Torsional levels of chloro(vinyl)silane

Let φ be the Cl–Si–C–C dihedral angle of chloro(vinyl)silane (SMILES C=C[SiH2]Cl). In cm⁻¹, on 2π-periodic functions,

H = −(d/dφ)F(d/dφ) + V, F = 1.72 + 0.32 cos φ + 0.24 cos 2φ,
V = 301 − 8 cos φ + 39 cos 2φ − 286 cos 3φ − 4 cos 4φ.

V was fitted to MP2/def2-TZVP energies along a relaxed scan (rms error 2 cm⁻¹), and F to the inverse reduced moment of inertia; the rounded numbers define H. Let E₀ < E₁ < … be the levels whose states are even in φ. Bound the ground level E₀ and the spacings above it, and find what they prove about the shape of chloro(vinyl)silane. All claims are about this model, not about experiment.

Bounds, including derived ones, the tabulated min U and any figure marked "at least" or "at most", are rounded outwards (lower ones down, upper ones up). Percentages come from the printed numbers.

Between 0° and 180°, V peaks at 58° (566.6) and 180° (630.0). The well at 0° has V = 42.000 and V″ = 2490.00, so its harmonic quantum is √(2·2.28000·2490.00) = 106.557 and its harmonic ground level 95.279. The well at 118° has V = 0.011 and V″ = 2619.75, so its harmonic quantum is √(2·1.43570·2619.75) = 86.731 and its harmonic ground level 43.377.

For any S(φ), Barta's inequality with exp S gives E₀ ≥ min U, where U = V − (FS′)′ − FS′². A cosine series S makes U a polynomial in cos φ, whose minimum is checked by Sturm's theorem.

S = −4.4 cos φ − 2.3 cos 2φ gives U ≈ 264.1 − 55.5 cos φ + 34.8 cos 2φ − 254.2 cos 3φ + 16.4 cos 4φ + 4.1 cos 5φ + 1.3 cos 6φ, with the minima 11.0 at 0° and 10.3 at 118°.

S = −3.337 cos φ − 2.249 cos 2φ + 2.547 cos 3φ gives a U with the minima 66 at 0°, 41.65 at 110° and 41.65 at 125°.

S = −4.697 cos φ − 3.193 cos 2φ + 2.16 cos 3φ − 0.128 cos 4φ gives a U with the minima 41.82 at 0°, 41.78 at 110° and 41.75 at 125°.

cosines in S | best min U found | distance to the upper bound 42.817740, relative to the zero-point energy 42.8 | time
1 | 0.0 | 100% | 70 ms
2 | 10.2 | 76% | 100 ms
3 | 41.6 | 2.8% | 100 ms
4 | 41.7 | 2.6% | 200 ms
6 | 42.721 | 0.23% | 300 ms
8 | 42.803 | 0.034% | 500 ms
12 | 42.8165 | 0.0029% | 1.6 s

Excited levels need another argument. Keep cos mφ for m ≤ M. Within the omitted waves H ≥ 1.42m², and only the first 4 of them couple back, so a finite matrix bounds every level from below. That floor passes E₁ only from m ≈ √(93.43/1.42) = 8.1. The upper ends are Ritz values, and the results after this table use M = 32. Rows that would repeat the one above are left out.

M | E₀ | E₁ | time
4 | [−55, 99] | [−26, 132] | 6 ms
8 | [8, 51] | [45, 97] | 7 ms
12 | [42.32, 43.12] | [92.97, 93.54] | 10 ms
16 | [42.795, 42.841] | [93.4323, 93.4349] | 10 ms
20 | [42.81759, 42.81795] | [93.433864, 93.433872] | 10 ms
24 | [42.817738, 42.817741] | [93.433868, 93.433869] | 20 ms
28 | [42.817739, 42.817740] | [93.433868, 93.433869] | 20 ms

In this table Barta's bound with 4 cosines is passed at M = 12. The lowest harmonic level, 43.377, is too high by at least 0.55.

With E₁ in [93.433868, 93.433869], the spacing E₁ − E₀ is 50.616 to 50.617. The same truncation works in the other sector, where the bounds are subtracted before rounding. Among sin mφ, the lowest level is at most 2×10⁻⁹ above E₀. E₀ is about 523.8 below the lowest peak, at 58°.

Which levels belong to the well at 0°? A Ritz vector's residual, over the certified distance to the neighbouring levels, bounds the error in any probability (Davis–Kahan), here by 3×10⁻⁶. The weights from 0° to 58°, with its symmetric images, are:

level | energy | weight
E₀ | [42.817739, 42.817740] | ≤ 0.001
E₁ | [93.433868, 93.433869] | ≥ 0.999

So E₁ is the first of these levels to lie mostly in that range, and it is below the well's rim, 566.6. That conformer of chloro(vinyl)silane is 50.616 to 50.617 cm⁻¹ above the ground level. Against the well at 118°, the minima alone would say 41.99, and the harmonic levels 51.90.

Gaps and ratios use the printed bounds unless stated. Intermediate decimals and uncertified values are each rounded from full precision, but the harmonic levels and the differences between wells use the printed ones.